Finite-size gap criteria for a qutrit chain with a matrix-product ground state

On an infinite chain with the states |0⟩, |1⟩, |2⟩, Ω has amplitudes ⋯A(s₁)A(s₂)⋯, where
A(0) = [[0,1], [1,0]]
A(1) = [[1,−1], [0,1]]
A(2) = [[1,0], [−1,−1]]
In H = Σhᵢ, each h projects 2 adjacent sites on the kernel of their density matrix in Ω. Bound the bulk gap Δ.

All bounds are rounded outwards (lower ones down, upper ones up). The percentage width comes from the printed bounds, as does the percentage after “at least”, which is rounded down.

The entries of A(s₁)A(s₂) give the 2-site states that occur in Ω:
(1,1): |00⟩ − |02⟩ − |10⟩ + |11⟩ + 2|12⟩ + |21⟩ + |22⟩
(1,2): |01⟩ − |02⟩ + |10⟩ − 2|11⟩ + |12⟩ + |20⟩ − |21⟩
(2,1): |01⟩ + |02⟩ + |10⟩ − |12⟩ − |20⟩ − |21⟩
(2,2): |00⟩ − |01⟩ + |11⟩ − |12⟩ − |20⟩ + |22⟩
They span 4 of 9 dimensions. Products of length 2 span all 2×2 matrices and 3 sites have exactly 4 zero-energy states. So on any longer stretch those differ only by their end indices, and Ω is the infinite chain's only one. The range of h is the orthogonal complement, spanned by these orthogonal vectors (squared norms in brackets):
φ₁ = |00⟩ − |22⟩ (2)
φ₂ = |10⟩ + |21⟩ (2)
φ₃ = |01⟩ − |02⟩ + |11⟩ − |12⟩ + |20⟩ (5)
φ₄ = |00⟩ + 2|02⟩ + 2|20⟩ + |22⟩ (10)
φ₅ = 2|00⟩ + 4|01⟩ − 5|10⟩ − 6|11⟩ − 4|12⟩ − 2|20⟩ + 5|21⟩ + 2|22⟩ (130)

H² is H plus anticommutators, and only those of overlapping terms can be negative. Projectors obey {h₁,h₂} ≥ −c(h₁ + h₂), where c² is the largest eigenvalue x < 1 of h₁h₂. Its distinct blocks with such an x above 0:
On the 27 states connected to |000⟩ h₁ and h₂ have ranks 15 and 15; x = 0.651
So c ≤ 0.807: H² ≥ (1 − 2c)H has coefficient −0.614 and fails.

Finite-size criteria. Let εₘ be the least nonzero level of m consecutive terms. Here ε₅ ≥ 0.1835, so for weights wⱼ the translates of (Σwⱼhⱼ)² sum to at least ε₅(Σwⱼ)²H/5, by Cauchy–Schwarz. That sum counts the products of terms n apart with weight qₙ = Σwⱼwⱼ₊ₙ. Compared with q₁H², it lacks only products of commuting terms, which are ≥ 0, and h² = h bounds its excess.
Knabe's flat weights: w = (1, 1, 1, 1, 1), q = (5, 4, 3, 2, 1), so 4H² + H ≥ (5²/5)·0.1835H, which is empty unless ε₅ > 1/5.
Gosset and Mozgunov's j(m + 1 − j): w = (5, 8, 9, 8, 5), q = (259, 224, 154, 80, 25), so 224H² + 35H ≥ (35²/5)·0.1835H, and Δ ≥ 0.0444.

The transfer map E(X) = ΣA(s)XA(s)ᵀ is [[2,−1,−1,2], [−1,0,1,−1], [−1,1,0,−1], [2,1,1,2]] on X₁₁,X₁₂,X₂₁,X₂₂. From (x + 1)x(x − 1)(x − 4) = 0 its top eigenvalue is λ = 4, with left eigenvector L = diag(1, 1) and right R = [[2,−1], [−1,1]]. The next in modulus is 1, so the correlation length is 0.721.

Upper bound. Superpose, with phases zˣ = e^(ikx), the states in which site x has B in place of A, where B(0) = e₁₂ + 3e₂₂, B(1) = −e₁₁ + e₂₁, B(2) = 2e₁₂ − 3e₂₂ in matrix units eᵢⱼ. A term of H feels only the copies with B under it, and each φ contributes:
φ | N = ⟨φ|BA + zAB⟩ | tr(N†LNR)/‖φ‖²
φ₁ | 3e₁₁ + (2+z)e₁₂ − 3e₂₂ | 10 − cos k
φ₂ | −ze₁₁ + (1−2z)e₁₂ + (−2+3z)e₂₂ | 8 − 7 cos k
φ₃ | (3−z)e₁₁ + (3−z)e₁₂ + (5−3z)e₂₂ | 44/5 − (36/5) cos k
φ₄ | e₁₁ + (−4+z)e₁₂ − 6e₂₁ + (−3−2z)e₂₂ | 38/5 − (11/5) cos k
φ₅ | (4+11z)e₁₁ + (9−2z)e₁₂ + (8−10z)e₂₁ + (4+9z)e₂₂ | 436/65 − (177/65) cos k
The sum 2672/65 − (1308/65) cos k, over λ²tr(LR) = 48, is the energy per site: 341/780 at k = 0. Less their component −2/3 along Ω, copies 0,1,2,3 sites apart overlap by 65/36, −23/72, 191/576, 29/2304, and the Fourier sum of all overlaps is the squared norm per site, 2053/1080. So Δ ≤ 0.230. The single mode Σₓe^(ikx)(Oₓ − ⟨O⟩)Ω with O = |0⟩⟨2| and k = π gives 0.791. Optimizing B on 1, 2, 3, 4, 5 sites (8, 24, 72, 216, 648 parameters, 1 s) gives Δ ≤ 0.221, 0.2077, 0.2061, 0.2059, 0.2059 at k = 0.

The lower bounds from each length follow, except Knabe's, which is never positive. A semidefinite program also finds a γ for which H² − γH splits into positive m-term pieces and positive distant products, so Δ ≥ γ.
m | largest matrix | εₘ ≥ | Gosset–Mozgunov | unknowns in the program | γ | seconds
2 | 27 | 0.1931 | none | 15 | fails (≈ −0.14) | 0.01
3 | 81 | 0.1759 | none | 276 | 0.174 | 0.08
4 | 243 | 0.1825 | none | 3003 | 0.2025 | 7
5 | 729 | 0.1835 | 0.0444 | – | not run | 0.3

So 0.2025 ≤ Δ ≤ 0.2059, a width of 1.7% of the upper bound. The level ε₅ ≤ 0.1836, with 14, 25, 22, 25, 14% of its energy on successive terms, lies at least 9.3% below Δ: the ends put it inside the bulk gap.

Multiplying A(2) by t and rebuilding h gives these brackets, from γ on 3 terms and B on 4 sites:
t | correlation length | Δ
1/3 | 0.798 | 0.0499 to 0.0647
1/2 | 0.682 | 0.0959 to 0.112
1 | 0.721 | 0.174 to 0.206
2 | 1.79 | 0.00230 to 0.0458
3 | 3.48 | 0 to 0.00704
So t = 1 has a larger gap than t = 1/2, despite its longer correlation length.